The mixture A₅B₅ in a one-dimensional trap, with contact forces

Five bosons A of mass 4 and five bosons B of mass 1 move in ℝ, each with p²/2m + ½mx² (ħ = ω = 1). A pair at distance r has V = 0.1δ(r) for AA, V = −0.3δ(r) for AB and V = 0.1δ(r) for BB. E is the ground-state energy.

Bounds, including those on the pairs' levels, are rounded outwards (lower ones down, upper ones up). The gap and percentages come from the printed numbers.

The total mass is 20 + 5 = 25. Post's identity makes H − 1/2 a sum of pair terms ½wp² + ½kr² + V, with k = mm′/25 and w = (m + m′)²/(25mm′). For gδ(r) the lowest level is η√(wk), where 2Γ(¾ − η/2)/Γ(¼ − η/2) = −γ and γ = g/(w³k)^¼.
pair | number | k | w | √(wk) | γ | η | level ≥
AA | 10 | 16/25 | 4/25 | 0.3200 | 0.4419 | 0.7108 | 0.2274
AB | 25 | 4/25 | 1/4 | 0.2000 | −1.34164 | −0.7914 | −0.1583
BB | 10 | 1/25 | 4/25 | 0.08000 | 0.8839 | 0.8608 | 0.0688
So E ≥ 0.5 + 10 × 0.2274 − 25 × 0.1583 + 10 × 0.0688 = −0.4955.

The internal kinetic energy of A₅ and B₅ can be reshared, since any normalized mix of pᵢ − P/N, pⱼ − P′/N′ and two species' relative momentum is conjugate to r, with P and P′ their total momenta. A share s from N bosons of total mass M gives like pairs w = 4s/M, and n unlike pairs √w = Σ√(s(N − 1)²/Mn) + √((M + M′)²/25MM′n). A gives 0.303 (was 4/5) to AA and 0.697 (was 1/5) to AB; B gives 0.944 (was 4/5) to AB and 0.056 (was 1/5) to BB (20 ms to optimize).
pair | w, rounded down | √(wk) | γ | η | level ≥
AA | 0.303 × 1/5 ≥ 0.060600 | 0.1969 | 0.9154 | 0.8698 | 0.1712
AB | [√(0.697 × 4/125) + √(0.944 × 16/125) + √(1/100)]² ≥ 0.35635 | 0.2388 | −1.02845 | −0.3762 | −0.0899
BB | 0.056 × 4/5 ≥ 0.044800 | 0.04233 | 2.296 | 1.1211 | 0.0474
Now E ≥ 0.5 + 10 × 0.1712 − 25 × 0.0899 + 10 × 0.0474 = 0.4385.

From above take exp(−½Σar²), with a = 0.54 for AA, 0.33 for AB and 0.024 for BB. A pair has ⟨r²⟩ = (1/2)R and ⟨δ⟩ = 1/√(πR), where R is its resistance in a network of conductances a. Modes within A have stiffness 5 × 0.54 + 5 × 0.33 = 4.35 and within B have stiffness 5 × 0.33 + 5 × 0.024 = 1.77. Energies are rounded up.
pair | R | (1/4)a(1/m + 1/m′) | (1/4)kR | ⟨V⟩ | all such pairs
AA | 2/4.35 ≈ 0.4598 | 0.0675 | 0.0736 | 0.0833 | 2.2440
AB | (4/5)/4.35 + (4/5)/1.77 + 1/8.250 ≈ 0.7571 | 0.1032 | 0.0303 | −0.1945 | −1.5250
BB | 2/1.77 ≈ 1.130 | 0.0120 | 0.0113 | 0.0531 | 0.7640
With the centre of mass, E ≤ 1.9830.

So 0.4385 ≤ E ≤ 1.9830. The gap 1.5445 is 25% of the trial state's Σ|⟨V⟩| = 6.23, and resharing closed 38% of Post's. Gaussians of the unrounded widths overshoot the reshared levels by totals of 0.1865 for AA, 1.0843 for AB and 0.2691 for BB, leaving 0.0046 for the trial state's extra kinetic energy and rounding. Attraction wins, as E is below the free 5. Without the trap this state has internal energy −0.123 or less, so some of the atoms bind by themselves.

Changing only AB gives:
V for AB | A's share to AB | Post | reshared | upper
0.3δ(r) | 0.27 | 8.324 | 8.333 | 9.394
−0.15δ(r) | 0.46 | 3.484 | 3.647 | 4.219
−0.6δ(r) | 0.894 | −14.371 | −9.110 | −3.840